A two-dimensional exciton moving across a magnetic field

An electron and a hole with mass ratio m_h/m_e = 1 have pseudomomentum K = 2 across a field B = 2, which puts their guiding centres K/B = 1 apart. In units with reduced mass and Coulomb coupling 1, their relative motion has H = ½p² + ½(x − 1)² + ½y² − 1/r. Enclose E, the lowest level with even parity under y → −y, in the 2D continuum.

Bounds, including intermediate ones, are rounded outwards (lower ones down, upper ones up). Gaps and percentages come from the printed numbers.

Expanded, H = H₀ − 1/r with H₀ = ½p² + ½r² − x + 0.5. Its normal modes have Ω = 1 along x; Ω = 1 along y. So its spectrum in the sector starts at E₀ = 1.

Dropping the harmonic terms leaves the Coulomb level n = 1/2, so E ≥ −2. Giving 0.47p² to the attraction puts its level n = 1/2 at −2/0.94. Then H₀ − 0.47p² starts at 1·√0.06 ≥ 0.244. Together, E ≥ −1.884. From above, the trial function e^(−λr) with n, abs(m) = 1/2, 0 has ⟨H⟩ = 0.5λ² − 2λ + 0.5 + 0.75/λ², and λ = 2.2 gives E ≤ −1.325.

To prove E ≥ ε, show that H − ε has no negative eigenvalue. For a share t of the kinetic energy, write H − ε = [t(p² + λ²)/2 − 1/r] + W. The bracket is diagonal in the Sturmians, which are Coulomb functions with the common exponent λ and ⟨1/r⟩ = 1. Its entries are tλn − 1, with n = radial nodes + |m| + ½, so only the first few are negative. If W ≥ 0, then W ≥ WP(PWP)⁻¹PW for any projector P (Aronszajn), and with P on a few Sturmians that leaves a finite matrix. For one function φ, with w = ⟨s, Wφ⟩ on each Sturmian s, the determinant changes sign, so that one negative eigenvalue is lifted, if ⟨φ, Wφ⟩ + Σw²/(tλn − 1) < 0. Sturmians left out of a table have w = 0.

Take t = 0.64, λ = 2.5 and ε = −1.408. Then H₀ − 0.32p² starts at 1·√0.36 ≥ 0.60000. That is at least ε + tλ²/2 = 0.592, so W ≥ 0. For the single Sturmian φ with n, abs(m) = 1/2, 0,
  Wφ = [0.45/r − 1.217 + ½r² − x]φ.
The table has each operator's element between s and φ at λ = 1. By scaling, w is their sum with the weights −1.217/2.5 = −0.4868, 0.5/2.5³ = 0.032 and −1/2.5² = −0.16, plus 0.45 for s = φ.
s (n, abs(m)) | overlap | r² | x | w | tλn − 1 | w²/(tλn − 1)
1/2, 0 | 1/2 | 3/4 | 0 | 0.23060 | −0.2 | −0.26588
3/2, 0 | −1/2 | −9/4 | 0 | 0.17140 | 1.4 | 0.020984
3/2, 1 | 0 | 0 | 3/4 | −0.12000 | 1.4 | 0.010286
5/2, 0 | 0 | 9/4 | 0 | 0.072000 | 3 | 0.00173
5/2, 1 | 0 | 0 | −√3/4 | 0.069282 | 3 | 0.00160
7/2, 0 | 0 | −3/4 | 0 | −0.024000 | 4.6 | 1.25e-4
The last column and ⟨φ, Wφ⟩ = 0.23060 add up to −5.6e-4 < 0. That lifts the bracket's only negative entry, so E ≥ −1.408.

A mixture φ = Σ c·s does better, at t = 0.87, λ = 2 and ε = −1.39. Then H₀ − 0.435p² starts at 1·√0.13 ≥ 0.36055. That covers ε + tλ²/2 = 0.35. With ⟨X⟩ for ⟨s, Xφ⟩ at λ = 2,
  w = ⟨s, Wφ⟩ = 0.26·n·c − 0.11⟨1⟩ + 0.5⟨r²⟩ − ⟨x⟩.
s (n, abs(m)) | c | ⟨1⟩ | ⟨r²⟩ | ⟨x⟩ | w | tλn − 1 | w²/(tλn − 1)
1/2, 0 | 20 | 4.7500 | 1.5938 | 0.18750 | 2.6869 | −0.13 | −55.534
3/2, 0 | 1 | −4.25000 | −4.40625 | −0.562500 | −0.78313 | 1.61 | 0.381
3/2, 1 | 1 | 0.75000 | 0.93750 | 3.1875 | −2.4113 | 1.61 | 3.6114
5/2, 0 | 0 | −0.50000 | 3.6563 | 0.56250 | 1.3207 | 3.35 | 0.52067
5/2, 1 | 0 | −0.43301 | −1.6238 | −1.4073 | 0.64303 | 3.35 | 0.123
5/2, 2 | 0 | 0 | 0 | 0.54127 | −0.54127 | 3.35 | 0.0875
7/2, 0 | 0 | 0 | −0.46875 | −0.18750 | −0.046875 | 5.09 | 4.32e-4
7/2, 1 | 0 | 0 | 1.1482 | −0.30619 | 0.88029 | 5.09 | 0.152
7/2, 2 | 0 | 0 | 0 | −0.24206 | 0.24206 | 5.09 | 0.0115
9/2, 0 | 0 | 0 | −0.37500 | 0 | −0.18750 | 6.83 | 0.00515
9/2, 1 | 0 | 0 | −0.29646 | 0 | −0.14823 | 6.83 | 0.00322
Here Σ cw = 50.54 and the last column sums to −50.64. Their total is negative, so E ≥ −1.39.

Now P takes all Sturmians with n ≤ N. The upper bound is Rayleigh–Ritz's in the same shells, with its own λ, and both are checked in interval arithmetic.
N | functions | λ | t | lower | upper | gap/binding | seconds, given λ
1/2 | 1 | 2.4 | 0.68 | −1.402 | −1.325 | 0.032 | 0.02
3/2 | 3 | 1.9 | 0.92 | −1.3886 | −1.3815 | 0.0030 | 0.03
5/2 | 6 | 2.5 | 0.636 | −1.38722 | −1.38561 | 6.7e-4 | 0.02
9/2 | 15 | 3 | 0.4699 | −1.386611 | −1.386565 | 1.9e-5 | 0.03
13/2 | 28 | 3 | 0.4699 | −1.3865945 | −1.3865931 | 5.9e-7 | 0.03
The binding energy obeys 2.3865931 ≤ E₀ − E ≤ 2.3865945, and relative gaps use its lower end. The earlier lower bounds fall short of the best upper one by 26% (free atom), 21% (shared kinetic energy), 0.90% (one-function projection) and 0.14% (mixture).

Perturbation theory from −2 adds 0.6875 at first order, and −0.03882 (|m| = 0) and −21/256 (|m| = 1) at second order. Its total, −1.4334, is below the best lower bound by 2.0% of the binding energy.

Keeping only the lowest angular momenta, at N = 9/2 and the same λ, with t searched afresh:
max abs(m) | its weight in ψ at N = 13/2 (uncertified) | lower | upper
0 | 0.9818 | −1.398 | −1.336
1 | 0.0178 | −1.38671 | −1.3852
2 | 3.3e-4 | −1.386612 | −1.386532
3 | 7.0e-6 | −1.386612 | −1.386565

The best Ritz function's moments (uncertified), with the first trial's in brackets, are ⟨1/r⟩ ≈ 4.12 (4.40), ⟨x²⟩ ≈ 0.180 (0.155), ⟨y²⟩ ≈ 0.155 (0.155) and ⟨x⟩ ≈ 0.107 (0).

Other levels, bounded the same way:
sector | level | lower | upper | level − E ≥ | ≤
odd in y | 1 | 1.2123 | 1.2124 | 2.5988 | 2.5990

Varying K/B, which leaves E₀ the same:
K/B | binding at least | at most
0.1 | 2.8314 | 2.8318
0.6 | 2.6737 | 2.6738
1 | 2.3865 | 2.3866
1.3 | 2.0800 | 2.0801